A quantum dot of 18 unit cubes in two layers

Layer 1:
A B C D
E F G H
I J K L

Layer 2:
· · · ·
M N O ·
P Q R ·

Layers are stacked along z, with x to the right and y up the page. Bound the lowest eigenvalue λ of the continuum −∇² in the union of A to R, with ψ = 0 on its surface. How much does λ rise when one cube is removed?

Bounds, including those on each rise, are rounded outwards (lower ones down, upper ones up). Gaps and rises come from the printed bounds.

Enlarging the dot lowers λ, so the enclosing 4×3×2 box gives λ ≥ π²(1/16 + 1/9 + 1/4) ≥ 4.180. The ball of the same volume 18, with a radius just under 1.6258, lies lower too (Faber–Krahn), so λ ≥ π²/1.6258² ≥ 3.733. Along a wall-to-wall chord of length ℓ, the kinetic energy is at least π²/ℓ² per unit probability. Summed over the axis-parallel chords through a point, 1/ℓ² is 1/16 + 1/9 + 1/4 = 61/144 in E, F, G, I, J and K; 1/9 + 1/4 + 1/4 = 11/18 in M, N, O, P, Q and R; 1/16 + 1/9 + 1 = 169/144 in A, B, C, D, H and L. So λ ≥ 61π²/144 ≥ 4.180.

A plane section, which costs at least its own lowest level (certified separately), can replace two of the chords. Each cube then pays for its section and for the chord normal to it.

normal | sections and their lower bounds | a cheapest cube | λ ≥
x | AEIMP, BFJNQ, CGKOR 4.69; DHL 10.96 | A: 4.69 + π²/16 | 5.30
y | EFGHMNO, IJKLPQR 3.49; ABCD 10.48 | E: 3.49 + π²/9 | 4.58
z | ABCDEFGHIJKL 1.71; MNOPQR 3.56 | E: 1.71 + π²/4 | 4.17

The inscribed 3×2×2 box EFGIJKMNOPQR gives λ ≤ 11π²/18 ≤ 6.032. A better trial state mixes the normalized ground states of two boxes, each extended by zero: u₁ on EFGIJKMNOPQR (3×2×2, level 6.032) and u₂ on ABCDEFGHIJKL (4×3×1, level 11.59). Where they overlap, (∫uᵢuⱼ, ∫∇uᵢ·∇uⱼ) is (0.433, 1.82) for u₁u₂. These are rounded to the safe side, and ψ = 20u₁ + 3u₂ has ∫ψ² ≥ 460.96 and ∫|∇ψ|² ≤ 2735.51, so λ ≤ 5.935.

Hersch's method gives each shared face its own number p, and adds p∫ψ² over that face to the energy on one side and −p∫ψ² on the other, which changes nothing in total. Each cube then separates into intervals with these Robin coefficients at their ends (∞ at walls), and λ is at least the lowest cube's level. The table gives each interval's two coefficients and its ground state, with rounded constants and coordinates measured within the cube, and adds up the exact levels, each rounded down.

cube | x ends: ground state | y | z | level ≥
A | (∞, −0.64): sin(1.00x) | (−2.35, ∞): sinh(2.30(1−y)) | (∞, ∞): sin(πz) | 1.00 − 5.31 + 9.86 = 5.55
B | (0.64, 0.4): cos(0.972x − 0.58) | (−2.34, ∞): sinh(2.29(1−y)) | (∞, ∞): sin(πz) | 0.94 − 5.26 + 9.86 = 5.54
C | (−0.4, 1.71): sin(0.657(1−x) + 0.37) | (−2.23, ∞): sinh(2.17(1−y)) | (∞, ∞): sin(πz) | 0.43 − 4.73 + 9.86 = 5.56
D | (−1.71, ∞): sinh(1.57(1−x)) | (−1.55, ∞): sinh(1.36(1−y)) | (∞, ∞): sin(πz) | −2.46 − 1.85 + 9.86 = 5.55
E | (∞, −0.65): sin(0.990x) | (0.16, 2.35): sin(1.22(1−y) + 0.48) | (∞, 0.33): sin(1.76z) | 0.97 + 1.49 + 3.08 = 5.54
F | (0.65, 0.43): cos(0.990x − 0.58) | (0.16, 2.34): sin(1.22(1−y) + 0.48) | (∞, 0.33): sin(1.76z) | 0.98 + 1.48 + 3.08 = 5.54
G | (−0.43, 2.4): sin(0.747(1−x) + 0.30) | (0.17, 2.23): sin(1.21(1−y) + 0.50) | (∞, 0.6): sin(1.88z) | 0.55 + 1.46 + 3.53 = 5.54
H | (−2.4, ∞): sinh(2.36(1−x)) | (0.21, 1.55): cos(1.13y − 0.18) | (∞, ∞): sin(πz) | −5.56 + 1.26 + 9.86 = 5.56
I | (∞, −0.65): sin(0.990x) | (∞, −0.16): sin(1.46y) | (∞, −0.01): sin(1.56z) | 0.97 + 2.13 + 2.44 = 5.54
J | (0.65, 0.45): cos(1.00x − 0.58) | (∞, −0.16): sin(1.46y) | (∞, −0.02): sin(1.56z) | 0.99 + 2.13 + 2.42 = 5.54
K | (−0.45, 2.55): sin(0.743(1−x) + 0.28) | (∞, −0.17): sin(1.45y) | (∞, 0.22): sin(1.70z) | 0.55 + 2.11 + 2.88 = 5.54
L | (−2.55, ∞): sinh(2.52(1−x)) | (∞, −0.21): sin(1.42y) | (∞, ∞): sin(πz) | −6.34 + 2.02 + 9.86 = 5.54
M | (∞, −0.65): sin(0.990x) | (0.18, ∞): sin(1.68(1−y)) | (−0.33, ∞): sin(1.33(1−z)) | 0.97 + 2.81 + 1.76 = 5.54
N | (0.65, 0.41): cos(0.981x − 0.59) | (0.19, ∞): sin(1.68(1−y)) | (−0.33, ∞): sin(1.33(1−z)) | 0.96 + 2.83 + 1.76 = 5.55
O | (−0.41, ∞): sin(1.26(1−x)) | (0.21, ∞): sin(1.69(1−y)) | (−0.6, ∞): sin(1.05(1−z)) | 1.57 + 2.87 + 1.10 = 5.54
P | (∞, −0.65): sin(0.990x) | (∞, −0.18): sin(1.45y) | (0.01, ∞): sin(1.58(1−z)) | 0.97 + 2.09 + 2.48 = 5.54
Q | (0.65, 0.43): cos(0.990x − 0.58) | (∞, −0.19): sin(1.44y) | (0.02, ∞): sin(1.58(1−z)) | 0.98 + 2.07 + 2.50 = 5.55
R | (−0.43, ∞): sin(1.24(1−x)) | (∞, −0.21): sin(1.42y) | (−0.22, ∞): sin(1.42(1−z)) | 1.52 + 2.02 + 2.00 = 5.54

Hence λ ≥ 5.54, set by B, E, F, G, I, J, K, L, M, O, P and R, which beats the planes' 5.30. Subdividing tightens this. Each row below uses the optimal p on its grid for the lower bound, and Rayleigh–Ritz with piecewise triquadratic functions for the upper one. Graded parts grow as 1:3:5 from both ends.

parts per side | numbers p | functions | lower | upper | gap/upper | time
1 | 30 | 65 | 5.55 | 5.80 | 4.3% | 8 ms
2 equal | 336 | 803 | 5.62 | 5.75 | 2.3% | 50 ms
4 equal | 3072 | 7751 | 5.672 | 5.728 | 0.98% | 1.0 s
4 graded | 3072 | 7751 | 5.686 | 5.725 | 0.68% | 1.1 s
6 graded | 10800 | 27755 | 5.703 | 5.723 | 0.35% | 13 s

Removing a cube can only raise λ. The same method encloses the new level, here for seven of the cubes, favouring the well-occupied ones, beside the (uncertified) probability that each held before. Rises are measured from [5.703, 5.723].

removed | probability | lower | upper | rise
F | 18% | 9.09 | 9.37 | 58% to 65%
J | 13% | 8.38 | 8.70 | 46% to 53%
K | 5.6% | 6.567 | 6.655 | 14% to 17%
M | 4.3% | 6.428 | 6.517 | 12% to 15%
N | 14% | 8.71 | 8.96 | 52% to 58%
O | 5.2% | 6.621 | 6.697 | 15% to 18%
Q | 13% | 8.10 | 8.35 | 41% to 47%